Bounds on the spin states of a tetrahedral d³ complex

The cluster has eight orbitals and nine electrons, with model parameters in eV:
- ion A: orbitals xz, yz, xy, z² and x²−y² at ε = −1.5, with xz, yz and xy raised by 1; U = 3, J = 0.5
- ligand L: orbitals xz, yz and xy at ε = 0; no interaction
Each atom has Σ εᵢnᵢ + U Σ nᵢ↑nᵢ↓, plus Kanamori's (U − 5J/2)nᵢnⱼ − 2J Sᵢ·Sⱼ + J(c†ᵢ↑c†ᵢ↓cⱼ↓cⱼ↑ + h.c.) for each pair of its orbitals. The hopping −t Σσ (c†ᵢσ cⱼσ + h.c.) has t = 0.8 for A(xz)–L(xz), A(yz)–L(yz) and A(xy)–L(xy). Ligand orbitals are named after the d orbitals whose symmetry they share.

E(S) is this finite model's lowest energy with total spin S, measured from 1 eV, the rounded minimum without hopping. Which spin is lowest, and how much of the Hilbert space does a proof need?

Bounds are rounded outwards (lower ones down, upper ones up, after a tiny safety margin that can shift even round values). Differences and percentages come from the printed numbers.

Write n(s) for an atom with n electrons and spin s. The atomic multiplets used below are
- A: 3(3/2) at 1; 3(1/2) at 1.768 and 3.5; 4(2) at 5; 4(1) at 6.314, 7 and 8.5; 4(0) at 7.314; 5(5/2) at 10.5; 5(3/2) at 12.382, 13 and 14; 5(1/2) at 13.882
- L: 0 for any filling

Sort the states of spin S into classes by the multiplet on each atom. If a state's parts have lengths xₖ, then ⟨H⟩ ≥ Σ fₖxₖ² − 2Σ τₖₗxₖxₗ, where fₖ is class k's atomic energy and τₖₗ, for l < k, is the norm of the hopping between two classes. So this comparison matrix's lowest eigenvalue bounds E(S) from below. H also conserves the parity of the electron count in each of {A(xz), L(xz)}, {A(yz), L(yz)}, {A(xy), L(xy)}, A(z²) and A(x²−y²), so each parity sector can have its own matrix, and E(S) is at least the least of their bounds. Numerically a lowest state lies in (even, even, even, even, odd) for S = 1/2 and (even, even, odd, odd, odd) for S = 3/2 and 5/2. There the matrix has 33 classes for S = 1/2, 21 classes for S = 3/2 and nine classes for S = 5/2, of which the table lists the main ones.

class | A L | f | τ to earlier rows, S = 1/2 | τ to earlier rows, S = 3/2 | τ to earlier rows, S = 5/2 | x² at the bound, S = 3/2 | true weight
1 | 3(3/2) 6(0) | 0 | no such state | – | no such state | 0.876 | 0.882
2 | 3(1/2) 6(0) | 0.768 | – | no such state | no such state | – | –
3 | 3(1/2) 6(0) | 2.5 | – | no such state | no such state | – | –
4 | 4(2) 5(1/2) | 4 | no such state | 1.26 to 1 | – | 0.080 | 0.079
5 | 4(1) 5(1/2) | 5.314 | 1.68 to 2, 0.176 to 3 | no such state | no such state | – | –
6 | 4(1) 5(1/2) | 6 | no such state | 1.18 to 1 | no such state | 0.035 | 0.032
7 | 4(0) 5(1/2) | 6.314 | 0.968 to 2, 0.102 to 3 | no such state | no such state | – | –
8 | 4(1) 5(1/2) | 7.5 | no such state | 0.462 to 1 | no such state | 0.004 | 0.003
9 | 5(5/2) 4(0) | 9.5 | no such state | no such state | 0.800 to 4 | – | –
10 | 5(5/2) 4(1) | 9.5 | no such state | 1.24 to 4 | 0.947 to 4 | 0.001 | 0.001
11 | 5(3/2) 4(1) | 11.382 | 1.82 to 5 | no such state | no such state | – | –
12 | 5(3/2) 4(1) | 12 | no such state | 0.600 to 4, 1.22 to 6 | 0.980 to 4 | 0.001 | 0.0006
13 | 5(1/2) 4(0) | 12.882 | 1.24 to 5, 0.989 to 7 | no such state | no such state | – | –
14 | 5(3/2) 4(1) | 13 | no such state | 0.346 to 4, 0.683 to 6, 0.843 to 8 | 0.566 to 4 | 0.0004 | 0.0002
the rest | … | … | … | … | … | 0.003 | 0.002

With their entries unrounded, the whole matrices' lowest eigenvalues are at least 0.0021, −0.6463 and 3.5743. Next, keep all states below a cut in f. Alone they give an upper bound. Keeping their coupling to the rest, whose own block is replaced by floors from its comparison matrix, gives a lower bound. For S = 3/2 the cuts keep 3, 10, 43, 163 and 589 of 1344 states. The last row is a verified diagonalization, and the others took 66 s in all.

method | E(1/2) | E(3/2) | E(5/2)
classes by charge alone | ≥ −0.038 | ≥ −0.755 | ≥ 3.661
classes by multiplet | ≥ −0.005 | ≥ −0.660 | ≥ 3.474
classes by multiplet and parity | ≥ 0.002 | ≥ −0.647 | ≥ 3.574
cut at 1 eV | [0.002, 0.768] | [−0.647, 0.001] | ≥ 3.574
cut at 3 eV | [0.002, 0.768] | [−0.647, 0.001] | ≥ 3.574
cut at 6 eV | [0.002, 0.217] | [−0.647, −0.366] | [3.655, 4.001]
cut at 10 eV | [0.007, 0.080] | [−0.635, −0.596] | [3.701, 3.842]
cut at 16 eV | [0.014, 0.018] | [−0.631, −0.629] | [3.718, 3.726]
all states | [0.0151, 0.0152] | [−0.6301, −0.6300] | [3.7191, 3.7192]

For S = 3/2 the multiplet bound in the sector shown misses the last row's upper end by 0.0163 eV, or 2.6% of |E(3/2)|, which measures the gain from hopping. Making the true state's couplings between classes all negative changes nothing, so the slack comes from its parts not attaining the norms and floors. Finer classes needn't help: for S = 5/2, splitting the charge classes by multiplet lowers the bound. The ground state is a quartet, as the same diagonalization puts the spins not shown at or above 9.43 eV, and the doublet is 645.1 to 645.3 meV higher. Given its upper bound, the rows down to classes by charge alone already exclude the other spins shown.

With every hopping scaled, the bound by multiplet and parity and a numerical eigenvector give these brackets.

factor | E(1/2) | E(3/2) | E(5/2) | width/|E(3/2)|
0.25 | [0.71879, 0.71885] | [−0.04117, −0.04109] | [3.9728, 3.9822] | 0.19%
0.5 | [0.57244, 0.57334] | [−0.1640, −0.1628] | [3.891, 3.929] | 0.74%
1.5 | [−0.906, −0.847] | [−1.424, −1.352] | [3.065, 3.383] | 5.3%
2 | [−2.109, −1.952] | [−2.468, −2.276] | [2.388, 2.934] | 8.4%